Three different atoms in a one-dimensional trap

Atoms A, B and C of masses 6, 4 and 3 move on a continuous line, each in a harmonic trap with ħ = ω = 1. Pairs repel by gδ(x − x′), with g(AB) = 0.5, g(AC) = 3 and g(BC) = 3. E is the third level of odd parity of the internal motion, without the centre of mass's ½.

Bounds are rounded outwards (lower ones down, upper ones up). Gaps come from the printed numbers.

In mass-scaled coordinates this is a plane oscillator, where a pair of reduced mass μ makes a δ line of strength γ = g√μ: 0.5√(12/5) = 0.77460 for AB, 3√2 = 4.2426 for AC and 3√(12/7) = 3.9279 for BC. Each ordering fills a wedge of angle φ, with cos²φ = (12/5) × 2/6² = 2/15 (68.583°) for BAC, cos²φ = (12/5) × (12/7)/4² = 9/35 (59.530°) for ABC and cos²φ = 2 × (12/7)/3² = 8/21 (51.887°) for ACB. Free levels are 2, 2, 4, 4, 4, 4, 6, 6, …, and hard cores on all three pairs give 1 + 180°/51.887° in ACB, so 4 ≤ E ≤ 4.470.

Weinstein weakens each line by letting it act on only n Hermite modes. With G their free resolvent, each negative eigenvalue of 1/γ + G(ε) is a level lifted above ε. One mode for each line lifts this level by less than 0.01.

Rayleigh–Ritz with polynomials in each wedge's polar coordinates gives upper bounds. Gaps are relative to the shift from 4, about 0.144.
n | trial functions | lower | upper | gap | time
1 | hard cores | 4.00 | 4.47 | 326% | 70 ms
2 | 18 | 4.14 | 4.30 | 111% | 70 ms
4 | 60 | 4.14385 | 4.14398 | 0.090% | 90 ms
8 | 126 | 4.1439330 | 4.1439409 | 0.0055% | 0.13 s
16 | 270 | 4.14393980 | 4.14394077 | 0.00067% | 0.24 s
So 4.14393980 ≤ E ≤ 4.14394077. Eight modes give 4.138 without AB (whose trial ⟨V⟩ is 0.004), 4.000 without AC (whose trial ⟨V⟩ is 0.072) and 4.037 without BC (whose trial ⟨V⟩ is 0.059).

The same methods enclose the other low levels of this symmetry.
level | free | bounds (lower at n = 8) | all cores hard
lowest | 2 | [2.677832, 2.677871] | 1 + 180°/68.583° ≈ 3.625 in BAC
second | 2 | [3.467423, 3.467496] | 1 + 180°/59.530° ≈ 4.024 in ABC
fourth | 4 | [4.61142, 4.61155] | 3 + 180°/68.583° ≈ 5.625 in BAC
fifth | 4 | [5.225086, 5.225090] | 3 + 180°/59.530° ≈ 6.024 in ABC
sixth | 4 | [5.38784, 5.38817] | 1 + 360°/68.583° ≈ 6.249 in BAC

Scaling all couplings:
g(AB), g(AC), g(BC) | lower at n = 16 | upper
0.05, 0.3, 0.3 | 4.0133407 | 4.0133408
0.25, 1.5, 1.5 | 4.0712982 | 4.0712986
1, 6, 6 | 4.2490159 | 4.2490177
5, 30, 30 | 4.4146099 | 4.4146113